Barta's bound for the XXZ model on a gyroelongated hexagonal bipyramid

For 14 spins 1/2, H = Σ (−SᵢˣSⱼˣ − SᵢʸSⱼʸ + 2 SᵢᶻSⱼᶻ) over 36 bonds: the path 1–2–…–12, 1–6, 1–7, 1–8, 1–13, 2–8, 2–9, 2–13, 3–9, 3–10, 3–13, 4–10, 4–11, 4–13, 5–11, 5–12, 5–13, 6–12, 6–13, 7–12, 7–14, 8–14, 9–14, 10–14, 11–14, 12–14. Bound the lowest energy E with total Sᶻ = 0, and the step from E to the lowest energy with Sᶻ = 1.

Bounds are rounded outwards (lower ones down, upper ones up) unless marked “about”, and the stars' minima are rounded down. Errors and the step's range come from the printed bounds.

Every exchange element is −1/2, though the graph has odd loops, so E ≥ min Hψ/ψ for any ψ > 0 on the 3432 configurations with 7 spins down. If a counts antiparallel bonds, ψ = 1 has Hψ/ψ = 18 − 1.5a. As a is at most 24 and averages 36×2×7×7/(14×13) = 252/13, −18 ≤ E ≤ −11.076.

Take ψ = tᵃ with t = 1.28. Exchanging an antiparallel bond's spins adds −½t^(the change in a) to the diagonal energy. The worst configuration at each a:
a | configurations | down spins of the worst | Hψ/ψ
24 | 94 | {2,5,7,8,10,11,13} | −6 − ½(6 + 4t⁻¹ + 8t⁻² + 4t⁻³ + 2t⁻⁴) ≥ −14.331
23 | 168 | {2,4…8,10} | −5 − ½(2t + 7 + 4t⁻¹ + 8t⁻² + t⁻³ + t⁻⁴) ≥ −14.209
22 | 456 | {4,6…10,13} | −4 − ½(4t² + 4 + 6t⁻¹ + 6t⁻² + 2t⁻³) ≥ −13.929
21 | 624 | {3…9} | −3 − ½(2t² + 3t + 12 + 4t⁻¹) ≥ −14.121
20 | 426 | {3,4,6,7,8,10,13} | −2 − ½(t⁴ + 6t² + 4t + 2 + 2t⁻¹ + 4t⁻² + t⁻⁴) ≥ −14.006
19 | 504 | {1,3,4,6,7,8,10} | −1 − ½(t⁴ + t³ + 6t² + 3t + 5 + 3t⁻¹) ≥ −13.898
18 | 456 | {2,3,4,5,7,8,13} | −½(3t⁴ + 2t³ + 4t² + 2t + 4 + 2t⁻² + t⁻⁴) ≥ −13.478
17 | 216 | {1,2,3,4,7,8,10} | 1 − ½(3t⁴ + t³ + 3t² + 5t + 3 + t⁻¹ + t⁻²) ≥ −11.929
16 | 270 | {1,3,4,6,7,10,13} | 2 − ½(4t⁴ + 4t³ + 8t²) ≥ −14.117
15 | 48 | {1,2,3,4,7,8,9} | 3 − ½(t⁵ + 2t⁴ + 2t³ + 5t² + 3t + t⁻² + t⁻³) ≥ −10.060
14 | 96 | {1,2,3,4,7,8,13} | 4 − ½(2t⁵ + 5t⁴ + 2t³ + 4t² + 1) ≥ −12.021
13 | 24 | {1,2,3,6,7,8,9} | 5 − ½(t⁵ + 4t⁴ + 4t³ + 2t² + 2t⁻¹) ≥ −8.701
12 | 50 | {1…6,13} | 6 − ½(12t⁴) ≥ −10.107
So E ≥ −14.331. Raising t worsens the row a = 21, and lowering it a = 24. Numerically, those values of a hold 21% and 20% of the true state's weight.

For comparison, a star of d bonds with Sᶻ = m has its lowest level at −Δ/4 − ½√((d+1)²/4 + (Δ² − 1)m²) if |m| ≤ (d − 1)/2, where Δ = 2 is the zz coupling. Its polarized states, at Δd/4, lie higher. H is half the sum of the stars of 5 and 6 bonds around every site, with the minima −0.5 − ½√(3² + 3×2²) and −0.5 − ½√(3.5² + 3×2.5²), so E ≥ ½(−12×2.792 − 2×3.284) = −20.036.

The eigenvector certifies −13.45513 ≤ E ≤ −13.45512. Barta's and Rayleigh's bounds, each optimized, with parameters counted after symmetry and errors relative to that upper end:
  tᵃ (1 parameter): −14.291 (6.2%) and −13.395 (0.45%)
  a factor per bond (3 parameters): −14.242 (5.8%) and −13.402 (0.39%)
  + pairs at distance 2 (7 parameters): −13.894 (3.3%) and −13.435 (0.15%)
  + all pairs (7 parameters): −13.894 (3.3%) and −13.435 (0.15%)
Rayleigh's best t is about 1.361, and at its unrounded value Barta's bound is about −17.3.

With 6 spins down, such functions give [−13.304, −12.762]. So by them alone the step lies between −13.304 + 13.435 = 0.131 and −12.762 + 13.894 = 1.132. That sector's eigenvector certifies [−12.77193, −12.77192], and the two eigenvectors narrow the difference to [0.68319, 0.68321].